Two electrons in LiHe₃⁷⁺, with neighbouring nuclei 0.4 bohr apart

Nuclei of charges 3, 2, 2 and 2 are fixed with the last three 0.4 bohr from the first, in a plane at 120°. In atomic units and in the continuum, an electron has h = −∇²/2 − Σ Zₖ/rₖ. Bound the lowest level E of H = h₁ + h₂ + 1/r₁₂.

Final and intermediate bounds are rounded outwards (lower ones down, upper ones up). Gaps come from the printed bounds.

1. The united atom. Sharing the kinetic energy and the repulsion as 1/3, 2/9, 2/9, 2/9 makes H an average of ions of charge 9. Their bare ground state has ⟨r₁₂⟩ = 35/144, so Bazley's projection gives E ≥ −81 + min(144/35, 243/8) = −2691/35 ≥ −76.89.

2. The two lowest levels e₁ and e₂ of h. With K = (κ² − ∇²)/2, each 1/rₖ is K/κ on e^(−κrₖ) and at most K/(2κ) on its K-orthogonal complement (Coulomb Sturmians). In K's inner product their normalized overlap is S = (1 + κd)e^(−κd) at distance d. So h's nth level is at least −κ²/2 if Σ Zₖ + λₙ ≤ 2κ, where λₙ is the nth largest eigenvalue of SₖₗZₗ.
At κ = 6.43, S is at most 0.2729 (d = 0.4) and 0.0634 (d = 0.4√3), and λ₁ is at most the largest row sum with the weights 1, 0.51, 0.51, 0.51:
nucleus 1: 3 + 3.06·0.2729 ≤ 3.836
nuclei 2, 3 and 4: 2 + (3·0.2729 + 2.04·0.0634)/0.51 ≤ 3.859
As 9 + 3.859 ≤ 2·6.43, e₁ ≥ −6.43²/2 ≥ −20.68.
At κ = 5.65, S, rounded up by less than 0.001, is 0.341 and 0.099, and by interlacing λ₂ is at most the largest absolute row sum after subtracting 0.340 from every S:
nucleus 1: 3·0.66 + 6·0.001 = 1.986
nuclei 2, 3 and 4: 2·0.66 + 3·0.001 + 4·0.242 = 2.291
As 9 + 2.291 ≤ 2·5.65, e₂ ≥ −15.97. Without repulsion, E ≥ −2·20.68 = −41.36.

3. Projecting on the unknown orbital. With Δ = e₂ − e₁, the dipole sum rule limits each coordinate's variance in h's ground state to 1/(2Δ), so ⟨r₁₂⟩ ≤ √(3/Δ) for two electrons in it. Bazley's bound 2e₁ + min(√(Δ/3), Δ) rises with both levels, so their lower bounds may stand in.
E ≥ −2·20.68 + min(√(4.71/3), 4.71) ≥ −40.11.

4. A trial state. Put both electrons in (2 + s)e^(−s) at nucleus 1, with s = 5.2r. Its kinetic energy is (7/26)·5.2², its self-repulsion is (20405/43264)·5.2, and its potential is 5.2·v(s), with v = 1/s − (1/s + 33/26 + 7s/13 + s²/13)e^(−2s).
Charge 3 at the centre: v = 19/26.
Charge 6 at distance 0.4: s = 2.08 and v ≥ 0.43078.
So E ≤ (7/13)·5.2² − 10.4·(3·(19/26) + 6·0.43078) + (20405/43264)·5.2 ≤ −32.66.

Result: −40.11 ≤ E ≤ −32.66. Relative to the trial state's total binding, 32.66, the gaps are 135% (united atom), 26.6% (no repulsion) and 22.8% (sum rule). A Gaussian basis gives e₁ ≈ −17.88 and e₂ ≈ −9.64 (uncertified), with which step 3 would give −34.10.